# A lower bound that keeps the on-site repulsion, by freezing one spin at a time: H₇⁻ on a cubic lattice with spacing 0.80 Å

H₇⁻, on the sites (0,0,0), (0,1,0), (1,0,0), (1,1,0), (2,1,0), (3,1,0), (3,1,1) of a cubic lattice with spacing 0.80 Å. We keep all 8 electrons, in 7 atom-centred combinations of RHF/STO-6G orbitals. They are 1 = s(H1), 2 = s(H2), 3 = s(H3), 4 = s(H4), 5 = s(H5), 6 = s(H6), 7 = s(H7). Only the Coulomb integrals (pp|qq) are kept, and the mean field of the others is included in h.

H = Σ h_pq E_pq + ½ Σ (pq|rs) (E_pq E_rs − δ_qr E_ps), where E_pq = a†_p↑ a_q↑ + a†_p↓ a_q↓. It is defined by these rounded integrals, in units of 10 millihartree, with h_pq = h_qp and (pq|rs) = (qp|rs) = (rs|pq). Any others are zero.
h11 = −242, h22 = −246, h33 = −275, h44 = −289, h55 = −283, h66 = −235, h77 = −225, h12 = −38, h13 = −39, h14 = 3, h15 = 5, h16 = −1, h23 = 6, h24 = −44, h25 = 11, h26 = −3, h34 = −35, h35 = −13, h37 = −1, h45 = −46, h46 = 10, h56 = −40, h57 = −10, h67 = −32
(11|11) = 92, (11|22) = 50, (11|33) = 51, (11|44) = 39, (11|55) = 27, (11|66) = 19, (11|77) = 19, (22|22) = 93, (22|33) = 37, (22|44) = 54, (22|55) = 31, (22|66) = 20, (22|77) = 20, (33|33) = 94, (33|44) = 52, (33|55) = 43, (33|66) = 28, (33|77) = 26, (44|44) = 104, (44|55) = 57, (44|66) = 31, (44|77) = 28, (55|55) = 100, (55|66) = 54, (55|77) = 42, (66|66) = 93, (66|77) = 49, (77|77) = 86

Proved bounds are rounded outwards, gaps and percentages come from the printed bounds, and a number after “at most” is rounded up. Means, estimates and other approximate numbers below are rounded one at a time, so a list of them can miss its exact total in the last digit, and one that shows as zero may just be small.

The aim is to bound the lowest energy E of 8 electrons from below, by an argument whose matrices have only one row for each orbital. Write n1 = E_11, T12 = E_12 + E_21 and so on, and |A|² = A†A.

## A trial state

For an upper bound use a Gutzwiller state ψ. Start from the determinant with these molecular orbitals, given as unnormalized combinations of orbitals 1 to 7:
two electrons in each of (7, 1, −2, −11, 3, 32, 50), (−20, −1, 7, 35, 50, 17, −2), (38, −4, 50, 5, 5, 0, −2) and (16, 50, −10, 22, −5, −4, 4)
Expand it in occupations of the original orbitals, and multiply each term by g_p for every doubly occupied p, with g = (0.8, 0.8, 0.8, 0.85, 0.8, 0.9, 0.6).
Summing exactly over its 1225 determinants gives, for the occupations and the main hops,
⟨n1⟩ ≈ 1.11, ⟨n2⟩ ≈ 1.44, ⟨n3⟩ ≈ 1.31, ⟨n4⟩ ≈ 0.99, ⟨n5⟩ ≈ 1.11, ⟨n6⟩ ≈ 0.89, ⟨n7⟩ ≈ 1.14, ⟨T12⟩ ≈ 0.83, ⟨T13⟩ ≈ 1.53, ⟨T15⟩ ≈ −0.77, ⟨T23⟩ ≈ −0.81, ⟨T24⟩ ≈ 1.22, ⟨T25⟩ ≈ −0.40, ⟨T34⟩ ≈ 0.23, ⟨T35⟩ ≈ 0.60, ⟨T45⟩ ≈ 1.41, ⟨T46⟩ ≈ −0.06, ⟨T56⟩ ≈ 0.87, ⟨T57⟩ ≈ −0.04, ⟨T67⟩ ≈ 1.70
The one-electron part of H has the mean −2379.06 and the repulsion 1138.36, both rounded up, so E ≤ −1240.70.

## Dropping the fluctuations

Measure the charges from round values near their means, δn = n − (1.1, 1.5, 1.3, 1, 1.1, 0.9, 1.1), and let W = ½ Σ (pp|qq) δn_p δn_q, summed over all p and q. Then
H − W = −1452.23 + 61.2 n1 + 78.2 n2 + 64.9 n3 + 75.9 n4 + 60.9 n5 + 33.8 n6 + 29.6 n7 − 38 T12 − 39 T13 + 3 T14 + 5 T15 − T16 + 6 T23 − 44 T24 + 11 T25 − 3 T26 − 35 T34 − 13 T35 − T37 − 46 T45 + 10 T46 − 40 T56 − 10 T57 − 32 T67
Call the matrix of this one-electron operator F. Its eigenvalues, rounded down and checked exactly, are −23.47, −4.4, 35.05, 59.03, 63.18, 111.82 and 163.26. The Coulomb matrix (pp|qq) is positive definite, so dropping W and filling the lowest levels gives Onsager's bound, E ≥ −1452.23 − 2·23.47 − 2·4.4 + 2·35.05 + 2·59.03 = −1319.81.

That is about 79.11 below the upper bound, and ⟨W⟩ in ψ accounts for 66.04 of it, because hopping keeps the charges fluctuating:
⟨δn1²⟩ ≈ 0.42, ⟨δn2²⟩ ≈ 0.36, ⟨δn3²⟩ ≈ 0.39, ⟨δn4²⟩ ≈ 0.44, ⟨δn5²⟩ ≈ 0.43, ⟨δn6²⟩ ≈ 0.39, ⟨δn7²⟩ ≈ 0.36

## How much on-site repulsion can be kept

The next argument can handle on-site terms ½ u_p δn_p², so take as much of them out of W as leaves the rest a sum of squares. Then Σ u_p c_p² can't exceed Σ (pp|qq) c_p c_q for any charges c that add up to zero. The tightest limits from moving one charge between two orbitals, along with the tightest for each orbital, are
u1 + u2 ≤ 85, u1 + u3 ≤ 84, u2 + u4 ≤ 89, u4 + u5 ≤ 90, u5 + u6 ≤ 85, u6 + u7 ≤ 81
W is smallest on a pattern of charges near c = (2, −2, −2, 2, −1, 1, 0), which gives the limit 4 u1 + 4 u2 + 4 u3 + 4 u4 + u5 + u6 ≤ 537.
Each unit of u_p gains about ½ ⟨δn_p²⟩, and the estimates here use unrounded values. Equal values can go up to about 29.2, for an estimated gain of 40.7. By this estimate, it is better to spend where the fluctuation is largest for its coefficient in these limits. Within the limits from every possible c, we maximize a weighted sum of the √(u_p + ū), where ū is the limit for equal values. We try weighting by the fluctuations, and then by how fast each u_p raises the next argument's bound, and keep the u with the higher bound. Tuning numerically gives
u = (29, 30, 33, 22, 37, 29, 47), with an estimated gain of 44.7.
With these values, the rest of W is smallest on a pattern of charges near c = (0, 0, 0, 1, −2, 3, −2), which gives the limit u4 + 4 u5 + 9 u6 + 4 u7 ≤ 631.
The δn add up to zero, so eliminate δn7 from W′ = W − ½ Σ u_p δn_p² and complete the square in each of the others in turn. The weights are about 32, 11, 7.6, 2.6, 1.8 and 0.30, all positive, so W′ ≥ 0, and dropping it leaves a Hubbard model.

## Freezing one spin at a time

Let z_p = n_p − 1 and s_pσ = 2 a†_pσ a_pσ − 1, which is ±1. Then ½ u_p z_p² = Δ_p (1 + s_p↑ s_p↓), with Δ = u/4. Following Langer and Mattis, give half of this interaction to each spin. The up electrons then move in a potential ±Δ_p that the down electrons set:
K↑ = Σ M_pq (a†_p↑ a_q↑ − ½ δ_pq), with M_pq = f_pq + δ_pq Δ_p s_p↓,
and likewise for K↓. Off the diagonal, f = F. On it, f_pp = F_pp − u_p z̄_p − μ − v_p, where z̄ = z − δn is roughly the mean of z, and μ is a chemical potential, which is tuned, and usually puts zero between the filled and empty eigenvalues of f, or near a half-filled one. The terms v_p z_p are held back to cancel ones that the squares will produce, so v is adjusted to match those, both before and after the squares are rounded. Take
Δ = (7.25, 7.5, 8.25, 5.5, 9.25, 7.25, 11.75)
z̄ = (0.1, 0.5, 0.3, 0, 0.1, −0.1, 0.1)
μ = 59
v = (−0.9, −1.6, −2.3, −0.1, −0.6, −1.7, −5)
Then f has the diagonal (0.2, 5.8, −1.7, 17, −1.2, −20.6, −29.1). The constant gains tr F + Σ Δ + ½ Σ u z̄² + μ Σ z, and becomes −1452.23 + 404.5 + 56.75 + 5.945 + 59 = −926.035. So
H ≥ K↑ + K↓ − 926.035 − 0.9 z1 − 1.6 z2 − 2.3 z3 − 0.1 z4 − 0.6 z5 − 1.7 z6 − 5 z7

For two vectors χ and φ, let C = Σ χ_p a_p↑ and B = Σ (Mφ)_p a_p↑. The s_p↓ commute with every a_q↑, so B†B + BB† is just |Mφ|², and the terms with six fermion operators cancel between these two squares:
|wC + B|² + |wC† − B†|² = w² |χ|² + |Mφ|² + w ([C†, B] + [B†, C])
If the χ and φ run over dual bases, the commutators add up to 4K↑. Since s² = 1, |Mφ|² = φ·Qφ + 2 Σ Δ_p φ_p (fφ)_p s_p↓, where Q = f² + Δ². So, dividing by 4w and adding the two spins,
K↑ + K↓ ≥ −Σ (w |χ|² + φ·Qφ/w)/2 − Σ r_p z_p, with r_p = Δ_p Σ φ_p (fφ)_p/w,
where the unlabelled sums run over the basis, and each member has its own w > 0. Call the first sum the cost. The lower triangle of Q, rounded, is
1: 3053
2: −536, 3636
3: −340, 2904, 3023
4: 2849, −1863, −319, 5705
5: −14, 1927, 1529, −1141, 4218
6: −36, −798, 223, 1933, 694, 3211
7: 21, −20, 161, 175, 1596, 1990, 2110

## Choosing the basis

The simplest choice makes χ = φ each orbital in turn, with w = √Q_pp. The cost is then about 55.3 + 60.3 + 55.0 + 75.5 + 64.9 + 56.7 + 45.9 = 413.6, which would give about −1339.6 if the terms in z still cancelled. That wastes the off-diagonal part of Q. Replacing the basis vector φ⁽ᵏ⁾ by φ⁽ᵏ⁾ − x φ⁽ʲ⁾, and χ⁽ʲ⁾ by χ⁽ʲ⁾ + x χ⁽ᵏ⁾, keeps the bases dual. To second order it is best at x = Q_jk/(w_j (w_j + w_k)), where it gains Q_jk²/(2 w_j w_k (w_j + w_k)). These are the pairs with a Q_jk that is not rounded to zero, or the twelve largest if there are more, worked out from the unrounded Q.

| j, k | x | estimated gain |
| --- | --- | --- |
| 1, 2 | −0.08 | 0.37 |
| 1, 4 | 0.39 | 7.43 |
| 2, 3 | 0.42 | 11.03 |
| 2, 4 | −0.23 | 2.81 |
| 2, 5 | 0.26 | 3.78 |
| 2, 6 | −0.11 | 0.80 |
| 3, 5 | 0.23 | 2.73 |
| 4, 5 | −0.11 | 0.94 |
| 4, 6 | 0.19 | 3.30 |
| 5, 6 | 0.09 | 0.54 |
| 5, 7 | 0.22 | 3.85 |
| 6, 7 | 0.34 | 7.42 |

No basis can bring the cost below the trace of √Q, which is about 348.0. That is reached when Σ w χχᵀ = √Q, so take the χ from completing squares in √Q, which to first order gives the x above. We choose the basis before the last adjustment of v, and so with a Q slightly different from the one shown. The dual vectors φ form a triangular matrix. Round it to one decimal, move entries below its diagonal by 0.1 where that lowers the cost, and drop those that gain almost nothing. The χ are then the exact duals of the φ, and are shown rounded. Each w is near √(φ·Qφ/|χ|²), and each cost (w |χ|² + φ·Qφ/w)/2 is rounded up.

| φ | χ | φ·Qφ | w | cost |
| --- | --- | --- | --- | --- |
| (1, 0, 0, 0, 0, 0, 0) | (1, 0, −0.1, 0.54, 0.072, −0.1796, 0.0546) | 3052.6 | 48 | 64.01 |
| (0, 1, 0, 0, 0, 0, 0) | (0, 1, 0.7, −0.28, 0.296, −0.183, −0.036) | 3635.9 | 46 | 78.41 |
| (0.1, −0.7, 1, 0, 0, 0, 0) | (0, 0, 1, 0.6, 0.08, 0.356, −0.05) | 777 | 23 | 34.1 |
| (−0.6, 0.7, −0.6, 1, 0, 0, 0) | (0, 0, 0, 1, −0.2, 0.36, −0.124) | 1796 | 39 | 46.14 |
| (−0.2, −0.1, −0.2, 0.2, 1, 0, 0) | (0, 0, 0, 0, 1, 0.2, 0.32) | 3217.7 | 53 | 60.63 |
| (0.4, 0.2, −0.1, −0.4, −0.2, 1, 0) | (0, 0, 0, 0, 0, 1, 0.6) | 1654 | 35 | 47.43 |
| (−0.3, 0, 0.1, 0.3, −0.2, −0.6, 1) | (0, 0, 0, 0, 0, 0, 1) | 344.3 | 19 | 18.57 |

They give r ≈ (−0.963, −1.631, −2.259, −0.081, −0.660, −1.736, −4.947). Since |z_p| ≤ 1, what is left of Σ (v_p − r_p) z_p is at least −0.31. Hence
E ≥ −926.035 − 64.01 − 78.41 − 34.1 − 46.14 − 60.63 − 47.43 − 18.57 − 0.31 = −1275.635
which closes 56% of the gap between Onsager's bound and the upper bound.

## Where the slack is

The lower bound is at most 34.94 below the upper bound. Evaluating each nonnegative part in ψ shows where that slack lies.

| part | slack |
| --- | --- |
| W′, the repulsion that was dropped | 21.33 |
| the squares of the first row | 0.58 |
| the squares of the second row | 1.19 |
| the squares of the third row | 2.64 |
| the squares of the fourth row | 1.91 |
| the squares of the fifth row | 0.63 |
| the squares of the sixth row | 1.67 |
| the squares of the seventh row | 4.63 |
| rounding, and the leftover terms in z | 0.35 |
| rounding of the total and of the rows above | 0.01 |

## Result

So, rounding outwards, −1275.64 ≤ E ≤ −1240.70 is proved for this Hamiltonian. The window is 34.94 wide (about 349 millihartree). Diagonalizing in floating point gives E ≈ −1242.56, which isn't part of the proof.

# The same method for H₇⁻ on a cubic lattice with spacing 1.00 Å

H₇⁻, on the sites (0,0,0), (0,1,0), (1,0,0), (1,1,0), (2,1,0), (3,1,0), (3,1,1) of a cubic lattice with spacing 1.00 Å. We keep all 8 electrons, in 7 atom-centred combinations of RHF/STO-6G orbitals. They are 1 = s(H1), 2 = s(H2), 3 = s(H3), 4 = s(H4), 5 = s(H5), 6 = s(H6), 7 = s(H7). Only the Coulomb integrals (pp|qq) are kept, and the mean field of the others is included in h.

H = Σ h_pq E_pq + ½ Σ (pq|rs) (E_pq E_rs − δ_qr E_ps), where E_pq = a†_p↑ a_q↑ + a†_p↓ a_q↓. It is defined by these rounded integrals, in units of 10 millihartree, with h_pq = h_qp and (pq|rs) = (qp|rs) = (rs|pq). Any others are zero.
h11 = −219, h22 = −223, h33 = −244, h44 = −259, h55 = −252, h66 = −212, h77 = −199, h12 = −27, h13 = −27, h14 = 1, h15 = 3, h16 = −1, h23 = 3, h24 = −30, h25 = 7, h26 = −2, h34 = −25, h35 = −8, h45 = −31, h46 = 6, h56 = −28, h57 = −7, h67 = −24
(11|11) = 88, (11|22) = 45, (11|33) = 45, (11|44) = 34, (11|55) = 23, (11|66) = 16, (11|77) = 15, (22|22) = 88, (22|33) = 33, (22|44) = 47, (22|55) = 25, (22|66) = 17, (22|77) = 16, (33|33) = 89, (33|44) = 45, (33|55) = 36, (33|66) = 23, (33|77) = 21, (44|44) = 95, (44|55) = 48, (44|66) = 25, (44|77) = 23, (55|55) = 92, (55|66) = 46, (55|77) = 35, (66|66) = 88, (66|77) = 44, (77|77) = 83

The aim is to bound the lowest energy E of 8 electrons from below, by an argument whose matrices have only one row for each orbital.

## A trial state

For an upper bound use a Gutzwiller state ψ. Start from the determinant with these molecular orbitals, given as unnormalized combinations of orbitals 1 to 7:
two electrons in each of (6, 0, −2, −9, 2, 30, 50), (−17, −1, 7, 32, 50, 16, −3), (39, −3, 50, 4, 3, 0, −2) and (15, 50, −9, 22, −5, −4, 5)
Expand it in occupations of the original orbitals, and multiply each term by g_p for every doubly occupied p, with g = (0.75, 0.75, 0.7, 0.8, 0.75, 0.9, 0.5).
Summing exactly over its 1225 determinants gives, for the occupations and the main hops,
⟨n1⟩ ≈ 1.10, ⟨n2⟩ ≈ 1.45, ⟨n3⟩ ≈ 1.26, ⟨n4⟩ ≈ 0.94, ⟨n5⟩ ≈ 1.18, ⟨n6⟩ ≈ 0.94, ⟨n7⟩ ≈ 1.13, ⟨T12⟩ ≈ 0.74, ⟨T13⟩ ≈ 1.56, ⟨T24⟩ ≈ 1.25, ⟨T25⟩ ≈ −0.44, ⟨T34⟩ ≈ 0.19, ⟨T35⟩ ≈ 0.56, ⟨T45⟩ ≈ 1.39, ⟨T46⟩ ≈ −0.04, ⟨T56⟩ ≈ 0.84, ⟨T57⟩ ≈ −0.16, ⟨T67⟩ ≈ 1.67
The one-electron part of H has the mean −2059.029 and the repulsion 980.573, both rounded up, so E ≤ −1078.45.

## Dropping the fluctuations

Measure the charges from round values near their means, δn = n − (1.1, 1.5, 1.3, 0.9, 1.2, 0.9, 1.1), and let W = ½ Σ (pp|qq) δn_p δn_q, summed over all p and q. Then
H − W = −1276.825 + 48.9 n1 + 62.6 n2 + 53.7 n3 + 50.8 n4 + 45.1 n5 + 22.3 n6 + 20.9 n7 − 27 T12 − 27 T13 + T14 + 3 T15 − T16 + 3 T23 − 30 T24 + 7 T25 − 2 T26 − 25 T34 − 8 T35 − 31 T45 + 6 T46 − 28 T56 − 7 T57 − 24 T67
Its eigenvalues, rounded down and checked exactly, are −16.57, −0.84, 28.32, 43.35, 53.04, 80.84 and 116.13. The Coulomb matrix (pp|qq) is positive definite, so dropping W and filling the lowest levels gives Onsager's bound, E ≥ −1276.825 − 2·16.57 − 2·0.84 + 2·28.32 + 2·43.35 = −1168.305.

That is about 89.86 below the upper bound, and ⟨W⟩ in ψ accounts for 62.50 of it, because hopping keeps the charges fluctuating:
⟨δn1²⟩ ≈ 0.39, ⟨δn2²⟩ ≈ 0.35, ⟨δn3²⟩ ≈ 0.36, ⟨δn4²⟩ ≈ 0.42, ⟨δn5²⟩ ≈ 0.40, ⟨δn6²⟩ ≈ 0.37, ⟨δn7²⟩ ≈ 0.32

## How much on-site repulsion can be kept

The next argument can handle on-site terms ½ u_p δn_p², so take as much of them out of W as leaves the rest a sum of squares. Then Σ u_p c_p² can't exceed Σ (pp|qq) c_p c_q for any charges c that add up to zero. The tightest limits from moving one charge between two orbitals, along with the tightest for each orbital, are
u1 + u2 ≤ 86, u1 + u3 ≤ 87, u2 + u4 ≤ 89, u4 + u5 ≤ 91, u5 + u6 ≤ 88, u6 + u7 ≤ 83
W is smallest on a pattern of charges near c = (3, −4, −2, 4, −3, 2, 0), which gives the limit 9 u1 + 16 u2 + 4 u3 + 16 u4 + 9 u5 + 4 u6 ≤ 1806.
Equal values can go up to about 30.9, for an estimated gain of 40.2. Tuning numerically gives
u = (28, 35, 39, 21, 38, 30, 48), with an estimated gain of 43.8.
With these values, the rest of W is smallest on a pattern of charges near c = (2, −2, −1, 3, −3, 4, −3), which gives the limit 4 u1 + 4 u2 + u3 + 9 u4 + 9 u5 + 16 u6 + 9 u7 ≤ 1767.
The δn add up to zero, so eliminate δn7 from W′ = W − ½ Σ u_p δn_p² and complete the square in each of the others in turn. The weights are about 33, 9.5, 6.5, 2.5, 2.6 and 0.47, all positive, so W′ ≥ 0, and dropping it leaves a Hubbard model.

## Freezing one spin at a time

Take
Δ = (7, 8.75, 9.75, 5.25, 9.5, 7.5, 12)
z̄ = (0.1, 0.5, 0.3, −0.1, 0.2, −0.1, 0.1)
μ = 46
v = (−0.8, −1.6, −1.9, 0, −1.6, −2.1, −5.9)
Then f has the diagonal (0.9, 0.7, −2.1, 6.9, −6.9, −18.6, −24). The constant gains tr F + Σ Δ + ½ Σ u z̄² + μ Σ z, and becomes −1276.825 + 304.3 + 59.75 + 7.525 + 46 = −859.25. So
H ≥ K↑ + K↓ − 859.25 − 0.8 z1 − 1.6 z2 − 1.9 z3 − 1.6 z5 − 2.1 z6 − 5.9 z7

The lower triangle of Q, rounded, is
1: 1519
2: −131, 1768
3: −98, 1419, 1526
4: 1394, −559, 11, 2598
5: 6, 838, 787, −175, 2054
6: −6, −313, 95, 857, 679, 1803
7: 3, −1, 56, 73, 888, 1218, 1345

## Choosing the basis

The simplest choice makes χ = φ each orbital in turn, with w = √Q_pp. The cost is then about 39.0 + 42.0 + 39.1 + 51.0 + 45.3 + 42.5 + 36.7 = 295.6, which would give about −1154.9 if the terms in z still cancelled. That wastes the off-diagonal part of Q. These are the pairs with a Q_jk that is not rounded to zero, or the twelve largest if there are more, worked out from the unrounded Q.

| j, k | x | estimated gain |
| --- | --- | --- |
| 1, 2 | −0.04 | 0.06 |
| 1, 4 | 0.40 | 5.44 |
| 2, 3 | 0.42 | 7.55 |
| 2, 4 | −0.14 | 0.78 |
| 2, 5 | 0.23 | 2.11 |
| 2, 6 | −0.09 | 0.33 |
| 3, 5 | 0.24 | 2.07 |
| 4, 5 | −0.04 | 0.07 |
| 4, 6 | 0.18 | 1.81 |
| 5, 6 | 0.17 | 1.36 |
| 5, 7 | 0.24 | 2.90 |
| 6, 7 | 0.36 | 6.02 |

No basis can bring the cost below the trace of √Q, which is about 253.9. That is reached when Σ w χχᵀ = √Q, so take the χ from completing squares in √Q, which to first order gives the x above.

| φ | χ | φ·Qφ | w | cost |
| --- | --- | --- | --- | --- |
| (1, 0, 0, 0, 0, 0, 0) | (1, 0, −0.1, 0.56, 0.02, −0.07, 0.06) | 1518.8 | 34 | 44.99 |
| (0, 1, 0, 0, 0, 0, 0) | (0, 1, 0.6, −0.16, 0.236, −0.117, 0.026) | 1768 | 35 | 50.74 |
| (0.1, −0.6, 1, 0, 0, 0, 0) | (0, 0, 1, 0.4, 0.16, 0.192, −0.049) | 472 | 20 | 24.05 |
| (−0.6, 0.4, −0.4, 1, 0, 0, 0) | (0, 0, 0, 1, −0.1, 0.38, 0.02) | 1106 | 31 | 35.74 |
| (−0.1, −0.1, −0.2, 0.1, 1, 0, 0) | (0, 0, 0, 0, 1, 0.2, 0.22) | 1688 | 39 | 42.87 |
| (0.3, 0.1, 0, −0.4, −0.2, 1, 0) | (0, 0, 0, 0, 0, 1, 0.6) | 1072 | 28 | 38.19 |
| (−0.2, −0.1, 0.1, 0.2, −0.1, −0.6, 1) | (0, 0, 0, 0, 0, 0, 1) | 327 | 18 | 18.09 |

They give r ≈ (−0.81, −1.58, −1.95, −0.01, −1.55, −2.15, −5.93). Since |z_p| ≤ 1, what is left of Σ (v_p − r_p) z_p is at least −0.22. Hence
E ≥ −859.25 − 44.99 − 50.74 − 24.05 − 35.74 − 42.87 − 38.19 − 18.09 − 0.22 = −1114.14
which closes 60% of the gap between Onsager's bound and the upper bound.

## Where the slack is

The lower bound is at most 35.69 below the upper bound.

| part | slack |
| --- | --- |
| W′, the repulsion that was dropped | 18.68 |
| the squares of the first row | 0.67 |
| the squares of the second row | 1.99 |
| the squares of the third row | 3.65 |
| the squares of the fourth row | 2.45 |
| the squares of the fifth row | 1.11 |
| the squares of the sixth row | 2.04 |
| the squares of the seventh row | 4.84 |
| rounding, and the leftover terms in z | 0.25 |
| rounding of the total and of the rows above | 0.01 |

## Result

So −1114.14 ≤ E ≤ −1078.45 is proved for this Hamiltonian. The window is 35.69 wide (about 357 millihartree). Diagonalizing in floating point gives E ≈ −1080.70, which isn't part of the proof.

# The same method for H₇⁻ on a cubic lattice with spacing 1.80 Å

H₇⁻, on the sites (0,0,0), (0,1,0), (1,0,0), (1,1,0), (2,1,0), (3,1,0), (3,1,1) of a cubic lattice with spacing 1.80 Å. We keep all 8 electrons, in 7 atom-centred combinations of RHF/STO-6G orbitals. They are 1 = s(H1), 2 = s(H2), 3 = s(H3), 4 = s(H4), 5 = s(H5), 6 = s(H6), 7 = s(H7). Only the Coulomb integrals (pp|qq) are kept, and the mean field of the others is included in h.

H = Σ h_pq E_pq + ½ Σ (pq|rs) (E_pq E_rs − δ_qr E_ps), where E_pq = a†_p↑ a_q↑ + a†_p↓ a_q↓. It is defined by these rounded integrals, in units of 10 millihartree, with h_pq = h_qp and (pq|rs) = (qp|rs) = (rs|pq). Any others are zero.
h11 = −157, h22 = −159, h33 = −171, h44 = −182, h55 = −174, h66 = −152, h77 = −140, h12 = −8, h13 = −8, h24 = −8, h25 = 1, h34 = −8, h35 = −2, h45 = −8, h46 = 1, h56 = −8, h57 = −2, h67 = −8
(11|11) = 79, (11|22) = 29, (11|33) = 29, (11|44) = 21, (11|55) = 13, (11|66) = 9, (11|77) = 9, (22|22) = 79, (22|33) = 20, (22|44) = 29, (22|55) = 15, (22|66) = 10, (22|77) = 9, (33|33) = 79, (33|44) = 29, (33|55) = 21, (33|66) = 13, (33|77) = 12, (44|44) = 80, (44|55) = 29, (44|66) = 15, (44|77) = 13, (55|55) = 79, (55|66) = 29, (55|77) = 21, (66|66) = 79, (66|77) = 29, (77|77) = 78

The aim is to bound the lowest energy E of 8 electrons from below, by an argument whose matrices have only one row for each orbital.

## A trial state

For an upper bound use a Gutzwiller state ψ. Start from the determinant with these molecular orbitals, given as unnormalized combinations of orbitals 1 to 7:
two electrons in each of (1, 0, −1, −2, 0, 9, 20), (−5, −1, 4, 10, 20, 4, −2), (18, −1, 20, 0, 0, 0, 0) and (3, 20, −2, 9, −2, −2, 2)
Expand it in occupations of the original orbitals, and multiply each term by g_p for every doubly occupied p, with g = (0.35, 0.3, 0.3, 0.5, 0.3, 0.55, 0.15).
Summing exactly over its 1156 determinants gives, for the occupations and the main hops,
⟨n1⟩ ≈ 1.11, ⟨n2⟩ ≈ 1.31, ⟨n3⟩ ≈ 1.10, ⟨n4⟩ ≈ 1.14, ⟨n5⟩ ≈ 1.23, ⟨n6⟩ ≈ 1.06, ⟨n7⟩ ≈ 1.05, ⟨T12⟩ ≈ 0.39, ⟨T13⟩ ≈ 1.13, ⟨T24⟩ ≈ 1.14, ⟨T34⟩ ≈ 0.14, ⟨T45⟩ ≈ 1.02, ⟨T56⟩ ≈ 0.54, ⟨T67⟩ ≈ 1.03
The one-electron part of H has the mean −1344.72 and the repulsion 615.57, both rounded up, so E ≤ −729.15.

## Dropping the fluctuations

Measure the charges from round values near their means, δn = n − (1.1, 1.3, 1.1, 1.1, 1.2, 1.1, 1.1), and let W = ½ Σ (pp|qq) δn_p δn_q, summed over all p and q. Then
H − W = −890.47 + 18.5 n1 + 28.9 n2 + 18.9 n3 + 24.3 n4 + 25.1 n5 + 15.8 n6 + 13 n7 − 8 T12 − 8 T13 − 8 T24 + T25 − 8 T34 − 2 T35 − 8 T45 + T46 − 8 T56 − 2 T57 − 8 T67
Its eigenvalues, rounded down and checked exactly, are 3.14, 5.6, 17.29, 21.58, 23.83, 31.58 and 41.44. The Coulomb matrix (pp|qq) is positive definite, so dropping W and filling the lowest levels gives Onsager's bound, E ≥ −890.47 + 2·3.14 + 2·5.6 + 2·17.29 + 2·21.58 = −795.25.

That is about 66.10 below the upper bound, and ⟨W⟩ in ψ accounts for 37.55 of it, because hopping keeps the charges fluctuating:
⟨δn1²⟩ ≈ 0.18, ⟨δn2²⟩ ≈ 0.25, ⟨δn3²⟩ ≈ 0.17, ⟨δn4²⟩ ≈ 0.26, ⟨δn5²⟩ ≈ 0.24, ⟨δn6²⟩ ≈ 0.16, ⟨δn7²⟩ ≈ 0.10

## How much on-site repulsion can be kept

The next argument can handle on-site terms ½ u_p δn_p², so take as much of them out of W as leaves the rest a sum of squares. Then Σ u_p c_p² can't exceed Σ (pp|qq) c_p c_q for any charges c that add up to zero. The tightest limits from moving one charge between two orbitals, along with the tightest for each orbital, are
u1 + u2 ≤ 100, u1 + u3 ≤ 100, u2 + u4 ≤ 101, u3 + u4 ≤ 101, u5 + u6 ≤ 100, u6 + u7 ≤ 99
W is smallest on a pattern of charges near c = (2, −2, −2, 3, −2, 1, 0), which gives the limit 4 u1 + 4 u2 + 4 u3 + 9 u4 + 4 u5 + u6 ≤ 1069.
Equal values can go up to about 40.9, for an estimated gain of 27.8. Tuning numerically gives
u = (40, 42, 45, 36, 46, 38, 57), with an estimated gain of 28.8.
With these values, the rest of W is smallest on a pattern of charges near c = (2, −2, −2, 2, −1, 1, 0), which gives the limit 4 u1 + 4 u2 + 4 u3 + 4 u4 + u5 + u6 ≤ 748.
The δn add up to zero, so eliminate δn7 from W′ = W − ½ Σ u_p δn_p² and complete the square in each of the others in turn. The weights are about 21, 7.8, 5.3, 1.7, 1.5 and 0.73, all positive, so W′ ≥ 0, and dropping it leaves a Hubbard model.

## Freezing one spin at a time

Take
Δ = (10, 10.5, 11.25, 9, 11.5, 9.5, 14.25)
z̄ = (0.1, 0.3, 0.1, 0.1, 0.2, 0.1, 0.1)
μ = 22
v = (−2.6, −2.2, −2.6, 0, −1.6, −2.9, −5.9)
Then f has the diagonal (−4.9, −3.5, −5, −1.3, −4.5, −7.1, −8.8). The constant gains tr F + Σ Δ + ½ Σ u z̄² + μ Σ z, and becomes −890.47 + 144.5 + 76 + 3.89 + 22 = −644.08. So
H ≥ K↑ + K↓ − 644.08 − 2.6 z1 − 2.2 z2 − 2.6 z3 − 1.6 z5 − 2.9 z6 − 5.9 z7

The lower triangle of Q, rounded, is
1: 252
2: 67, 252
3: 79, 126, 284
4: 128, 30, 66, 276
5: 8, 56, 83, 46, 290
6: 0, −16, 8, 56, 101, 270
7: 0, −2, 4, 8, 91, 143, 349

## Choosing the basis

The simplest choice makes χ = φ each orbital in turn, with w = √Q_pp. The cost is then about 15.9 + 15.9 + 16.8 + 16.6 + 17.0 + 16.4 + 18.7 = 117.3, which would give about −761.4 if the terms in z still cancelled. That wastes the off-diagonal part of Q. These are the pairs with a Q_jk that is not rounded to zero, or the twelve largest if there are more, worked out from the unrounded Q.

| j, k | x | estimated gain |
| --- | --- | --- |
| 1, 2 | 0.13 | 0.28 |
| 1, 3 | 0.15 | 0.36 |
| 1, 4 | 0.25 | 0.96 |
| 2, 3 | 0.24 | 0.91 |
| 2, 5 | 0.11 | 0.18 |
| 3, 4 | 0.12 | 0.24 |
| 3, 5 | 0.15 | 0.36 |
| 4, 5 | 0.08 | 0.11 |
| 4, 6 | 0.10 | 0.17 |
| 5, 6 | 0.18 | 0.54 |
| 5, 7 | 0.15 | 0.36 |
| 6, 7 | 0.25 | 0.95 |

No basis can bring the cost below the trace of √Q, which is about 112.1. That is reached when Σ w χχᵀ = √Q, so take the χ from completing squares in √Q, which to first order gives the x above.

| φ | χ | φ·Qφ | w | cost |
| --- | --- | --- | --- | --- |
| (1, 0, 0, 0, 0, 0, 0) | (1, 0.1, 0.12, 0.21, −0.06, 0, −0.01) | 252 | 15 | 16.45 |
| (−0.1, 1, 0, 0, 0, 0, 0) | (0, 1, 0.2, 0.02, 0.122, −0.074, −0.003) | 240.6 | 15 | 15.98 |
| (−0.1, −0.2, 1, 0, 0, 0, 0) | (0, 0, 1, 0.1, 0.11, 0.03, 0.02) | 232.6 | 15 | 15.43 |
| (−0.2, 0, −0.1, 1, 0, 0, 0) | (0, 0, 0, 1, 0.1, 0.12, 0.03) | 227.3 | 15 | 15.27 |
| (0.1, −0.1, −0.1, −0.1, 1, 0, 0) | (0, 0, 0, 0, 1, 0.2, 0.14) | 263.6 | 16 | 16.72 |
| (0, 0.1, 0, −0.1, −0.2, 1, 0) | (0, 0, 0, 0, 0, 1, 0.2) | 231 | 15 | 15.5 |
| (0, 0, 0, 0, −0.1, −0.2, 1) | (0, 0, 0, 0, 0, 0, 1) | 291 | 17 | 17.06 |

They give r ≈ (−2.540, −2.171, −2.602, −0.063, −1.640, −2.901, −5.868). Since |z_p| ≤ 1, what is left of Σ (v_p − r_p) z_p is at least −0.23. Hence
E ≥ −644.08 − 16.45 − 15.98 − 15.43 − 15.27 − 16.72 − 15.5 − 17.06 − 0.23 = −756.72
which closes 58% of the gap between Onsager's bound and the upper bound.

## Where the slack is

The lower bound is at most 27.57 below the upper bound.

| part | slack |
| --- | --- |
| W′, the repulsion that was dropped | 8.75 |
| the squares of the first row | 1.91 |
| the squares of the second row | 3.35 |
| the squares of the third row | 2.56 |
| the squares of the fourth row | 2.94 |
| the squares of the fifth row | 3.43 |
| the squares of the sixth row | 2.21 |
| the squares of the seventh row | 2.14 |
| rounding, and the leftover terms in z | 0.26 |
| rounding of the total and of the rows above | 0.02 |

## Result

So −756.72 ≤ E ≤ −729.15 is proved for this Hamiltonian. The window is 27.57 wide (about 276 millihartree). Diagonalizing in floating point gives E ≈ −731.43, which isn't part of the proof.